When does the finite-range well (1 − √r)/r first bind in the s wave? Pointwise and averaged bounds

Take H = −∇² − g v(r) (ħ = 1, mass ½) in the continuum in three dimensions, with v(r) = (1 − √r)/r for r < 1 and v = 0 beyond. Bound states with ℓ = 0 appear at g = g₁, g₂, …. Write the radial function at zero energy as f, and bound g₁ by iterating from f₀ = 1 − r²/3. Compare the start 1 − r⁴/5, and the case of ℓ = 1.

Bounds are rounded outwards (lower ones down, upper ones up), and Temple's parameter ρ is rounded down. Errors and gaps come from the printed numbers.

Let h = Gf be the bounded solution of −h″ − 2h′/r = v f on r ≤ 1 with h′(1) = −h(1), which joins on to the radial function 1/r outside. G has a positive kernel and eigenvalues 1/gⱼ, so g₁ lies between the extremes of f/Gf for any positive f (Collatz–Wielandt). Put fₙ₊₁ = Gfₙ.

v f₀ = 1/r − 1/√r − r/3 + r^(3/2)/3
f₁ = 20/63 − r/2 + 4r^(3/2)/15 + r³/36 − 4r^(7/2)/189
f₀/f₁ has its minimum 1/(20/63) = 63/20 = 3.15 at r = 0, and has its maximum (2/3)/(49/540) = 360/49 ≈ 7.3469 at r = 1.
v f₁ = 20/(63r) − 20/(63√r) − 1/2 + 23√r/30 − 4r/15 + r²/36 − 37r^(5/2)/756 + 4r³/189
f₂ = 7183/97200 − 10r/63 + 16r^(3/2)/189 + r²/12 − 46r^(5/2)/525 + r³/45 − r⁴/720 + 37r^(9/2)/18711 − 2r⁵/2835
f₁/f₂ has its minimum (20/63)/(7183/97200) = 216000/50281 ≈ 4.2959 at r = 0, and has its maximum (49/540)/(2201/124740) = 11319/2201 ≈ 5.1427 at r = 1. Then f₃ and f₄ are found in the same way, but not written out.

G is symmetric, so aᵢ₊ⱼ = ∫₀¹ r² v fᵢ fⱼ dr depends only on i + j, and each aₖ/aₖ₊₁ is a Rayleigh quotient above g₁.
a₀ = 1/2 − 2/5 − 1/6 + 4/27 + 1/54 − 2/117 = 97/1170 ≈ 0.08290598
a₁ = 3061/187110 ≈ 0.01635936, a₀/a₁ = 201663/39793 ≈ 5.067801
a₂ ≈ 0.0033686820, a₁/a₂ ≈ 4.856309
a₃ ≈ 0.00069998515, a₂/a₃ ≈ 4.812505
a₄ ≈ 0.00014575236, a₃/a₄ ≈ 4.802565

Temple's inequality needs a number ρ ≤ g₂. Here Tr G = ∫₀¹ r v dr = 1/3 ≈ 0.33333, so g₁ ≤ a₁/a₂ ≤ 4.857 gives g₂ ≥ 1/(1/3 − 1/4.857) ≥ 7.84. With ρ = 7.84, g₁ ≥ (ρaₖ₊₁ − aₖ)/(ρaₖ₊₂ − aₖ₊₁) if the numerator is positive, and k = 0 gives about 0.0453514/0.0100511. The row for fₙ gives the extremes of fₙ₋₁/fₙ, and then Temple's lower and Rayleigh's upper bound from the unrounded moments up to a₂ₙ, each pair with its relative gap.

iterate | least ratio | greatest | gap/g₁ | Temple | Rayleigh | gap/g₁
f₁ | 3.15 | 7.35 | 88% | 4.51 | 4.857 | 7.2%
f₂ | 4.29 | 5.15 | 18% | 4.786 | 4.8026 | 0.35%
f₃ | 4.66 | 4.870 | 4.4% | 4.79879 | 4.79968 | 0.019%
f₄ | 4.763 | 4.816 | 1.1% | 4.799458 | 4.799509 | 0.0011%

A validated node count gives 4.7994985 < g₁ < 4.7994986, and g₂ ≈ 19.95. Measured from the middle of that interval, the last step divided the least ratio's error by 3.8 and Rayleigh's by 17. Knowing g₂ ≥ 19.9 would raise Temple's bound at f₂ to 4.799402, and cut its error from 0.28% to 0.0020%.

Starting instead from f₀ = 1 − r⁴/5:
v f₀ = 1/r − 1/√r − r³/5 + r^(7/2)/5
f₁ = 272/825 − r/2 + 4r^(3/2)/15 + r⁵/150 − 4r^(11/2)/715
f₀/f₁ has its minimum 1/(272/825) = 825/272 ≈ 3.0331 at r = 0, and has its maximum (4/5)/(19/195) = 156/19 ≈ 8.2105 at r = 1.
v f₁ = 272/(825r) − 272/(825√r) − 1/2 + 23√r/30 − 4r/15 + r⁴/150 − 263r^(9/2)/21450 + 4r⁵/715
f₂ = 2298/29575 − 136r/825 + 1088r^(3/2)/12375 + r²/12 − 46r^(5/2)/525 + r³/45 − r⁶/6300 + 526r^(13/2)/2091375 − r⁷/10010
f₁/f₂ has its minimum (272/825)/(2298/29575) = 160888/37917 ≈ 4.2432 at r = 0, and has its maximum (19/195)/(547/29250) = 2850/547 ≈ 5.2102 at r = 1.
a₀ = 1/2 − 2/5 − 1/15 + 4/65 + 1/250 − 2/525 = 3244/34125 ≈ 0.09506227
a₁ = 475597/25900875 ≈ 0.01836220, a₀/a₁ = 2462196/475597 ≈ 5.177064
a₂ ≈ 0.003766012, a₁/a₂ ≈ 4.875767
So a₁/a₂ gives g₁ ≤ 4.876, an error of 1.6% instead of 1.2%, and f₁/f₂ lies between 4.24 and 5.22, a gap of 20% instead of 18%.

For ℓ = 1, the radial function is r f, −h″ − 4h′/r = v f with h′(1) = −3h(1), and aᵢ₊ⱼ = ∫₀¹ r⁴ v fᵢ fⱼ dr. From f₀ = 1 − 3r²/5:
v f₀ = 1/r − 1/√r − 3r/5 + 3r^(3/2)/5
f₁ = 32/315 − r/4 + 4r^(3/2)/27 + r³/30 − 12r^(7/2)/455
f₀/f₁ has its minimum 1/(32/315) = 315/32 = 9.84375 at r = 0, and has its maximum (2/5)/(47/7020) = 2808/47 ≈ 59.745 at r = 1.
v f₁ = 32/(315r) − 32/(315√r) − 1/4 + 43√r/108 − 4r/27 + r²/30 − 163r^(5/2)/2730 + 12r³/455
f₂ = 2009/315900 − 8r/315 + 128r^(3/2)/8505 + r²/40 − 43r^(5/2)/1485 + 2r³/243 − r⁴/840 + 326r^(9/2)/184275 − 3r⁵/4550
f₁/f₂ has its minimum (32/315)/(2009/315900) = 224640/14063 ≈ 15.974 at r = 0, and has its maximum (47/7020)/(5017/24324300) = 162855/5017 ≈ 32.461 at r = 1.
a₀ = 1/4 − 2/9 − 1/5 + 12/65 + 9/200 − 18/425 = 5983/397800 ≈ 0.01504022
a₁ = 94643/192567375 ≈ 0.0004914799, a₀/a₁ = 12706155/415208 ≈ 30.60190
a₂ ≈ 0.0000182820514, a₁/a₂ ≈ 26.88319
a₃ ≈ 7.15118023×10⁻⁷, a₂/a₃ ≈ 25.56508
a₄ ≈ 2.85729076×10⁻⁸, a₃/a₄ ≈ 25.02784
Tr G³ = 257/3367980 ≈ 0.000076307 and g₁ ≤ a₁/a₂ ≤ 26.89 allow ρ = 34.2. Temple's quotient at f₂ is about (6.17498×10⁻⁶)/(2.62075×10⁻⁷), so the moments give 23.5 ≤ g₁ ≤ 25.03, while f₁/f₂ lies between 15.9 and 32.5. These gaps are 6.2% and 67% of the node count's g₁ ≈ 24.60.